A lower bound worked in full for LiSiH₂ with Si–H1 at 2.2 Å, (3e, 3o)

The model geometry is planar C2v, with these bond lengths in Å: Li–Si 2.38; each Si–H 1.51. Angle: H1–Si–H2 102°. From there Si–H1 is set to 2.2 Å, the pieces moving rigidly. H is the Coulomb Hamiltonian of 3 electrons in the 3 natural orbitals of a ²A″ CASSCF/cc-pVDZ solution, with 8 inner orbitals (7 a′, 1 a″) kept full.

Orbitals (Cs labels; main atomic weights):
1 (a′): σ(Si–H1); H1 1s 56%, Si 3p 39%
2 (a″): Si 3pπ
3 (a′): σ*(Si–H1); Si 3p 46%, H1 1s 43%

With E_pq = Σ_σ a†_pσ a_qσ, and leaving out the constant energy of the nuclei and inner orbitals, H = Σ h_pq E_pq + ½ Σ (pq|rs)(E_pq E_rs − δ_qr E_ps). The integrals below, rounded to whole millihartrees (mEh), define this finite model, whose lower bounds say nothing about the continuum. Those not related to them by permutation symmetry are zero.
h₁₁ = −991, h₂₂ = −705, h₃₃ = −737, h₁₃ = 45
(11|11) = 431, (22|22) = 317, (33|33) = 425, (11|22) = 239, (11|33) = 414, (22|33) = 259
(12|12) = 9, (13|13) = 133, (23|23) = 13
(11|13) = −86, (12|23) = 10, (13|22) = 50, (13|33) = −74

Enclose its lowest doublet energy E by a trial state and a certificate short enough to check.

Energy bounds are rounded outwards (lower ones down, upper ones up), and floors on eigenvalues and the certificate's constant are rounded down. Gaps come from the printed energies.

The determinant Φ with occupations |210⟩ has E₀ = 2h₁₁ + h₂₂ + (11|11) + 2(11|22) − (12|12) = −1787. These orthogonal functions have its spin:
E₃₁²Φ/2, with coupling to Φ (13|13) = 133, lies −2h₁₁ + 2h₃₃ − (11|11) + (33|33) − 2(11|22) + 2(22|33) + (12|12) − (23|23) = 538 above it
E₃₂E₂₁Φ, with squared norm 2 and coupling to Φ h₁₃ + (11|13) + (12|23) + (13|22) = 19
On Φ and these, H − E₀ has the lower triangle [0; 133, 538; 19, 1, 416]. The coefficients 1, −0.23, −0.04 give E ≤ −1787 − 33.5558/1.0561 ≤ −1818.77. Full CI, which is numerically exact, gives E ≤ −1819.312, so the correlation energy E₀ − E is 32.312 mEh.

On 3 electrons, H is a sum over pairs of K = (h + h′)/2 + v, where h and h′ act on the pair's two electrons and v is their repulsion. A doublet has on average 1.5 singlet and 1.5 triplet pairs. Each costs at least K's lowest eigenvalue for its spin (the D condition). The normalized pair 11 has 2×(−991)/2 + 431 = −560.0, and 12 has (−991 − 705)/2 + 239 ± 9. Here are K's blocks, as rounded lower triangles, each with a floor on its eigenvalues that was proved by exact elimination.
Singlet 11, 13, 22, 33: [−560.0; −89.8, −317.0; 9.0, 14.1, −388.0; 133.0, −72.8, 13.0, −312.0] ≥ −628.1
Singlet 12, 23: [−600.0; 82.5, −449.0] ≥ −636.4
Triplet 12, 23: [−618.0; −62.5, −475.0] ≥ −641.5
Triplet 13: −583.0
So E ≥ −1.5×636.4 − 1.5×641.5 ≥ −1916.9, a gap of 302% of the correlation energy.

Holes give the Q condition. The full shell has the Fock elements F₁₁ = −991 + 431 + 2×239 − 9 + 2×414 − 133 = 604, F₂₂ = −705 + 317 + 2×239 − 9 + 2×259 − 13 = 586, F₃₃ = −737 + 425 + 2×414 − 133 + 2×259 − 13 = 888 and F₁₃ = −25, and the energy tr(h + F) = −355. Its 3 holes have −F for h and the same repulsion, and form 1.5 singlet and 1.5 triplet pairs.
Singlet 11, 13, 22, 33: [−173.0; −103.9, −199.0; 9.0, 14.1, −269.0; 133.0, −87.0, 13.0, −463.0] ≥ −522.0
Singlet 12, 23: [−347.0; 72.5, −465.0] ≥ −499.5
Triplet 12, 23: [−365.0; −52.5, −491.0] ≥ −510.1
Triplet 13: −465.0
So E ≥ −355 − 1.5×522.0 − 1.5×510.1 ≥ −1903.2, a gap of 260%.

Subtracting squares first does better. Let γ_pq = ⟨E_pq⟩ and Γ_pq,rs = Σ_στ ⟨a†_pσ a†_qτ a_sτ a_rσ⟩ = Γ_qp,sr = Γ_rs,pq in a real state, so that ⟨H⟩ = Σ h_pq γ_pq + ½ Σ (pr|qs) Γ_pq,rs. ‖B‖² is ⟨B†B⟩ summed over any spin components, P†_pq = a†_p↑a†_q↓ + a†_q↑a†_p↓ (one term if p = q), and σ_pq = a†_p σ a_q with Pauli's matrices.
s₁ = ‖P†₁₃ − 0.88P†₁₁ − 0.21P†₃₃‖² = 2.8185 − 1.7744γ₁₁ − 1.0441γ₃₃ + 2.18γ₁₃ + 0.3872Γ₁₁,₁₁ + Γ₁₃,₁₃ + Γ₁₃,₃₁ + 0.02205Γ₃₃,₃₃ − 1.76Γ₁₁,₁₃ + 0.1848Γ₁₁,₃₃ − 0.42Γ₁₃,₃₃
s₂ = ‖P†₂₂ + 0.06P†₁₁‖² = 1.0036 − 0.0036γ₁₁ − γ₂₂ + 0.0018Γ₁₁,₁₁ + 0.5Γ₂₂,₂₂ + 0.06Γ₁₁,₂₂
s₃ = ‖σ₁₃ − 0.23σ₃₁ + 0.15σ₃₃ − 0.1σ₂₂‖² = 0.1587γ₁₁ + 0.03γ₂₂ + 3.0675γ₃₃ − 0.207γ₁₃ − 2.1058Γ₁₃,₁₃ − 1.0529Γ₁₃,₃₁ − 0.03Γ₂₂,₂₂ + 0.03Γ₂₃,₂₃ + 0.06Γ₂₃,₃₂ − 0.0675Γ₃₃,₃₃ + 1.38Γ₁₁,₃₃ + 0.308Γ₁₂,₂₃ + 0.154Γ₁₂,₃₂ − 0.693Γ₁₃,₃₃

In ⟨H⟩ − 129.4s₁ − 90s₂ − 65.8s₃, these coefficients change:
constant: −2.8185×129.4 − 1.0036×90 ≥ −455.04
γ₁₁: −991 + 1.7744×129.4 + 0.0036×90 − 0.1587×65.8 ≈ −771.51
γ₂₂: −705 + 90 − 0.03×65.8 ≈ −616.97
γ₃₃: −737 + 1.0441×129.4 − 3.0675×65.8 ≈ −803.73
γ₁₃: 90 − 2.18×129.4 + 0.207×65.8 ≈ −178.47
Γ₁₁,₁₁: 215.5 − 0.3872×129.4 − 0.0018×90 ≈ 165.23
Γ₁₃,₁₃: 414 − 129.4 + 2.1058×65.8 ≈ 423.16
Γ₁₃,₃₁: 133 − 129.4 + 1.0529×65.8 ≈ 72.88
Γ₂₂,₂₂: 158.5 − 0.5×90 + 0.03×65.8 ≈ 115.47
Γ₂₃,₂₃: 259 − 0.03×65.8 ≈ 257.03
Γ₂₃,₃₂: 13 − 0.06×65.8 ≈ 9.05
Γ₃₃,₃₃: 212.5 − 0.02205×129.4 + 0.0675×65.8 ≈ 214.09
Γ₁₁,₁₃: −172 + 1.76×129.4 ≈ 55.74
Γ₁₁,₂₂: 9 − 0.06×90 = 3.6
Γ₁₁,₃₃: 133 − 0.1848×129.4 − 1.38×65.8 ≈ 18.28
Γ₁₂,₂₃: 20 − 0.308×65.8 ≈ −0.27
Γ₁₂,₃₂: 100 − 0.154×65.8 ≈ 89.87
Γ₁₃,₃₃: −148 + 0.42×129.4 + 0.693×65.8 ≈ −48.05
Sharing each, unrounded, among its equal moments gives new integrals, and a new K.
Singlet 11, 13, 22, 33: [−441.04; −23.68, −291.58; 3.60, 14.14, −386.03; 18.28, −97.08, 13.00, −375.56] ≥ −446.24
Singlet 12, 23: [−446.24; 0.18, −444.28] ≥ −446.26
Triplet 12, 23: [−464.24; −0.45, −462.38] ≥ −464.35
Triplet 13: at least −437.35
So E ≥ −455.04 − 1.5×446.26 − 1.5×464.35 ≥ −1820.96, a gap of 5.1%, and with the short trial state −1820.96 ≤ E ≤ −1818.77.

What each square buys, with the weights optimized afresh each time:
square | E ≥ with those up to it | E ≥ with all but it
s₁ | −1850.0 | −1908.4
s₂ | −1839.3 | −1850.0
s₃ | −1821.0 | −1839.3

A semidefinite program over all squares of aa, a†a† and a†a (DQG) certifies −1819.762 (a gap of 1.4%, in 0.03 s). Adding T1 and T2′, the sums of two squares of cubic operators whose three-electron terms cancel, gives −1819.313 (exact but for rounding).